Quantum free energy of a crystal with the zincblende structure at T = 1/2

An infinite crystal has lattice vectors (0, 2, 2), (2, 0, 2) and (2, 2, 0), with A of mass 3 at (0, 0, 0) and B of mass 1 at (1, 1, 1). Each pair along a unit vector n has energy ½κ(n·(u − u′))² in its displacements, with κ = 4 at distance √3, κ = 2 at distance 2√2 and κ = 1 at distance √11. With ħ and Boltzmann's constant 1, bound W, the excess of the quantum over the classical free energy per mode.

Bounds are rounded outwards (lower ones down, upper ones up), and the gaps between them come from the printed numbers.

W is the mean of g = T ln(sinh y/y), y = √x, over the eigenvalues x = ω² of D, the matrix of force constants with each row divided by the mass of its site. As a sum of T ln(1 + x/ν²) over Matsubara frequencies ν, g(x) has derivatives of alternating sign. Since (a − b)² ≤ 2a² + 2b² for each spring, x is at most twice the highest ω² of one atom with the rest clamped, so x ≤ 104/3.

Site A has four springs of 4 to mass 1, twelve springs of 2 to mass 3 and twelve springs of 1 to mass 1, so its own block of D has eigenvalues 52/9, 52/9, 52/9 and it adds to tr D² 3×(52/9)² + 4×16/3 + 12×4/9 + 12×1/3 = 3532/27.
Site B has four springs of 4 to mass 3, twelve springs of 2 to mass 1 and twelve springs of 1 to mass 3, so its own block of D has eigenvalues 52/3, 52/3, 52/3 and it adds to tr D² 3×(52/3)² + 4×16/3 + 12×4 + 12×1/3 = 2924/3.

For k = 0, 1, …, the moments mₖ = ⟨xᵏ⟩ begin 1, 104/9, 14924/81, then about 3415.62, 68162.0, 1.42131×10⁶. The means of (104/3 − x)xᵏ begin 208/9, 17524/81, then about 2971.60, 50246.3, 941643. These means, and the rules and series below, use the unrounded moments.

A Gauss, Radau or Lobatto rule replaces the spectrum by a few weighted nodes with the same moments up to order K, fixing none, one or both ends of x's range as nodes. The others are the roots of a polynomial that is orthogonal under the weight which vanishes at those ends. The rule integrates a Hermite interpolant of g, whose remainder has one sign, so rules with a node at 0 give lower bounds and the others upper bounds.
K = 1: Lobatto gives (2/3) g(0) + (1/3) g(104/3), so W ≥ 0.570.
   Gauss gives g(104/9), so W ≤ 0.741.
K = 2: Radau gives (79/287) g(0) + (208/287) g(287/18), so W ≥ 0.693.
   Radau gives (832/911) g(337/36) + (79/911) g(104/3) ≈ 0.5690 + 0.1484, so W ≤ 0.718.
K = 3: Lobatto gives 0.2123 g(0) + 0.75251 g(13.735) + 0.03518 g(104/3) ≈ 0 + 0.6405 + 0.0602, so W ≥ 0.7007.
   Gauss, from the roots of x² − 25.3677x + 108.891, gives 0.57824 g(5.4735) + 0.42176 g(19.894) ≈ 0.2276 + 0.4791, so W ≤ 0.7067.
K = 4: Radau, from the roots of x² − 28.67025x + 161.5484, gives 0.08972 g(0) + 0.567773 g(7.70584) + 0.342504 g(20.9644) ≈ 0 + 0.30033 + 0.40484, so W ≥ 0.70517.
   Radau, from the roots of x² − 23.70x + 93.28, gives 0.5304 g(4.984) + 0.46185 g(18.716) + 0.007730 g(104/3) ≈ 0.19218 + 0.50069 + 0.01323, so W ≤ 0.70610.

Gaps are relative to the last row's midpoint, W ≈ 0.706, and K = 9 is skipped.
K | W ≥ | W ≤ | gap/W
5 | 0.70550 | 0.70578 | 0.040%
6 | 0.705704 | 0.705754 | 0.0071%
7 | 0.705714 | 0.705728 | 0.0020%
8 | 0.7057222 | 0.7057258 | 0.00051%
10 | 0.70572389 | 0.70572415 | 3.7×10⁻⁵%
These rules and 12 exact moments took 2 s. The Wigner–Kirkwood series begins with about 0.9630 − 0.5118 + 0.6024 − 0.9016 ≈ 0.1520, with growing terms from the second on. At K = 8, knowing only x ≤ 208/3 gives W ≤ 0.7057267, and having no ceiling W ≤ 0.7057278, which multiply the gap by 1.3 and 1.6.

Doubling the mass of every B changes the moments to 1, 65/9, 4970/81, 50875265/88209, 1116959448325/192119202, …, and K = 10 then gives 0.49090837 ≤ W′ ≤ 0.49090839. The reduced isotopic partition-function ratio r per B has ln r = 6(W − W′)/T, so 2.5777860 ≤ ln r ≤ 2.5777894, where Bigeleisen and Mayer's first-order formula gives 4.33.